Is the CCSD density matrix that of any state? CH₂N₂O₂ (SMILES C=N[N+](=O)[O-]) with its H1–C–N1–N2 dihedral at 40°, (8e, 8o)

The model geometry is Cs, with these bond lengths in Å: C–N1 1.25; N1–N2 1.38; N2–O1, N2–O2 1.20; C–H1 1.09; C–H2 1.08. Angles: N2–N1–C 127°, O1–N2–N1 116°, H1–C–N1 124°, H2–C–N1 118°. Dihedrals: O1–N2–N1–C −93°, N2–N1–C–H1 0°, H2–C–N1–N2 180°. From there the two halves turn rigidly about C–N1, until the dihedral H1–C–N1–N2 is 40°. H is the Coulomb Hamiltonian of 8 electrons in the 8 natural orbitals of a singlet CASSCF/6-31G solution, with 15 inner orbitals kept full. This finite model is defined by its integrals in double precision, and its lower bounds say nothing about the continuum.

Orbitals (main atomic weights):
1: σ(C–N1); N1 2p 50%, C 2p 31%
2: σ(N2–O1); O1 2p 55%, N2 2p 29%
3: π(C–N1); N1 2p 40%, C 2p 27%, O1 2p 21%
4: π(C–N1, N2–O1); O1 2p 46%, N1 2p 18%, C 2p 15%
5: π*(C–N, N–O); N2 2p 25%, C 2p 23%, O1 2p 21%
6: π*(C–N1, N2–O1); C 2p 34%, N1 2p 26%, N2 2p 17%
7: σ*(N2–O1); O1 2p 36%, N2 2p 25%, N2 2s 20%
8: σ*(C–N1); C 2p 31%, N1 2p 22%, C 2s 22%

The determinant Φ with occupations |22220000⟩ lies at −297.2528 hartree. E is H's lowest singlet eigenvalue, in millihartree (mEh) from there, and −E will be called the correlation energy. Which positivity conditions do the CCSD moments break, and does that take the CCSD energy below E?

Energy bounds are rounded outwards (lower ones down, upper ones up), and the Hartree–Fock, MP2, CCSD and CCSD(T) energies towards E. The bounds' gaps, and the percentages that follow, come from the printed numbers.

⟨H⟩ is linear in the one- and two-electron density matrices (the moments), so its minimum under conditions that every state obeys is a lower bound, here certified in interval arithmetic. The minimizing moments are called the optimum. With annihilators a, occupations n = a†a and their total N, ⟨B†B⟩ ≥ 0 for any linear combination B of monomials aa (D), a†a† (Q) or a†a (G). For aaa (T1) or a†aa (T2), the three-electron terms cancel in ⟨B†B + BB†⟩ ≥ 0. The moments are spin-invariant, and obey the sum rules ⟨X(N − 8)⟩ = ⟨XS_z⟩ = 0 for X = 1 or a†a.

Full CI (1,764 singlet functions) gives a state Ψ with the leading weights |22220000⟩ 0.895, |22111100⟩ 0.028, |22202000⟩ 0.011, |22020200⟩ 0.0092, |22022000⟩ 0.0076, |22200200⟩ 0.0071. Ψ proves E ≤ −158.211 and is numerically exact, so a lower bound's gap to that is its own slack. MP2, CCSD (iterated from the CISD amplitudes) and CCSD(T) are floating-point values for the same H, on the restricted Hartree–Fock solution that Φ relaxes to. Its HOMO–LUMO gap is 0.67 hartree. In mEh from Φ, it lies at −2.145, MP2 at −128.257, CCSD at −156.566 and CCSD(T) at −157.444.

The CCSD moments are symmetrized matrix elements between its left (Λ) and right states. They obey the sum rules and give its energy, but since the two states differ, squares need not be positive. Like the optima, they are uncertified. In this selection, n with no arrow counts both spins, and S is an orbital's spin.
rounded mean of | Ψ | CCSD | DQG+T1+T2 | DQG
n₁ | 1.982 | 1.983 | 1.982 | 1.980
n₂ | 1.973 | 1.974 | 1.973 | 1.971
n₃ | 1.915 | 1.917 | 1.915 | 1.910
n₄ | 1.910 | 1.914 | 1.911 | 1.902
n₅ | 0.090 | 0.087 | 0.090 | 0.099
n₆ | 0.084 | 0.081 | 0.084 | 0.089
n₇ | 0.027 | 0.026 | 0.028 | 0.029
n₈ | 0.018 | 0.018 | 0.018 | 0.019
a†₅↑a†₅↓a₄↓a₄↑ | −0.107 | −0.106 | −0.107 | −0.111
a†₆↑a†₆↓a₃↓a₃↑ | −0.097 | −0.097 | −0.097 | −0.096
a†₅↑a†₅↓a₃↓a₃↑ | −0.088 | −0.086 | −0.088 | −0.091
S₅·S₆ | −0.025 | −0.025 | −0.025 | −0.025
S₃·S₄ | −0.023 | −0.024 | −0.024 | −0.024

An eigenvalue is the least value of a condition's mean square over B with coefficients of norm 1. For the CCSD moments:
condition | eigenvalue | its operator B
D | −0.00013 | 0.64 a₇↓a₇↑ − 0.49 a₆↓a₆↑ − 0.35 a₆↓a₅↑ + 0.35 a₆↑a₅↓ − 0.27 a₅↓a₅↑ + …
Q | −0.00013 | 0.77 a†₂↑a†₂↓ − 0.34 a†₄↑a†₄↓ − 0.31 a†₃↑a†₄↓ + 0.31 a†₃↓a†₄↑ − 0.28 a†₃↑a†₃↓ + …
G | −0.00013 | 0.56 a†₂↑a₇↑ − 0.56 a†₂↓a₇↓ − 0.25 a†₄↑a₆↑ + 0.25 a†₄↓a₆↓ − 0.20 a†₃↑a₆↑ + …
T1 | −0.00001 | 0.41 a₅↓a₅↑a₂↑ + 0.38 a₇↑a₅↑a₄↓ − 0.31 a₆↑a₅↓a₂↑ + 0.31 a₆↓a₅↑a₂↑ + 0.28 a₇↑a₆↑a₄↓ + …
T2 | −0.00058 | 0.32 n₆↑a₄↑ + 0.30 n₅↑a₄↑ + 0.29 n₅↓a₄↑ + 0.29 n₆↓a₄↑ + 0.21 a†₆↑a₅↑a₃↑ + …

CCSD violates D, for example on orbitals 5 [π*(C–N, N–O)] and 6 [π*(C–N1, N2–O1)]. For B = a₆↑a₅↑, B†B = n₅↑n₆↑ has the mean 0.001902 in Ψ, but −0.000012 in CCSD.

CCSD violates Q, for example on orbitals 2 [σ(N2–O1)], 3 [π(C–N1)] and 4 [π(C–N1, N2–O1)]. Take B₁ = a†₂↑a†₃↑ and B₂ = a†₃↑a†₄↑.
rounded mean of | Ψ | CCSD
B₁†B₁ = (1−n₂↑)(1−n₃↑) = 1 − n₂↑ − n₃↑ + n₂↑n₃↑ | 0.001297 | 0.000632
B₂†B₂ = (1−n₃↑)(1−n₄↑) = 1 − n₃↑ − n₄↑ + n₃↑n₄↑ | 0.001923 | 0.000001
B₁†B₂ = (1 − n₃↑)a†₄↑a₂↑ | 0.000106 | 0.000100
In the last column the cross term's size exceeds the Cauchy–Schwarz limit √(0.000632×0.000001) = 0.000025. For B = B₁ − 4B₂, ⟨B†B⟩ = 0.000632 + 16×0.000001 − 8×0.000100 = −0.000152, against 0.031217 in Ψ.

The lower bounds L are:
conditions | L | gap over −E | seconds
DQ | −1377.077 | 770% | 0.6
DQG | −164.336 | 3.9% | 1.1
DQG+T1 | −160.468 | 1.4% | 2.2
DQG+T1+T2 | −158.480 | 0.17% | 23
Each comes with an identity ⟨H⟩ − L = a sum of squares, which holds for any moments that obey the sum rules. Split by condition, the certificates found give, in mEh:
certificate | moments | D | Q | G | T1 | T2 | rounding | ⟨H⟩ − L
DQ | Ψ | 607.109 | 611.755 | – | – | – | 0.002 | 1218.866
DQ | CCSD | 605.793 | 614.718 | – | – | – | 0.000 | 1220.511
DQG | Ψ | 0.716 | 0.434 | 4.974 | – | – | 0.001 | 6.125
DQG | CCSD | 0.728 | 0.468 | 6.573 | – | – | 0.001 | 7.770
DQG+T1 | Ψ | 0.085 | 0.123 | 1.773 | 0.275 | – | 0.001 | 2.257
DQG+T1 | CCSD | −0.001 | 0.062 | 3.531 | 0.311 | – | −0.001 | 3.902
DQG+T1+T2 | Ψ | 0.000 | 0.000 | 0.097 | 0.032 | 0.138 | 0.002 | 0.269
DQG+T1+T2 | CCSD | 0.000 | 0.000 | 0.343 | 0.157 | 1.413 | 0.001 | 1.914

CCSD is at least 1.645 mEh above E (about 1.0% of −E), although no state has its moments. CCSD(T) is at least 0.767 mEh above E (about 0.48% of −E). MP2 is at least 29.954 mEh above E (about 19% of −E).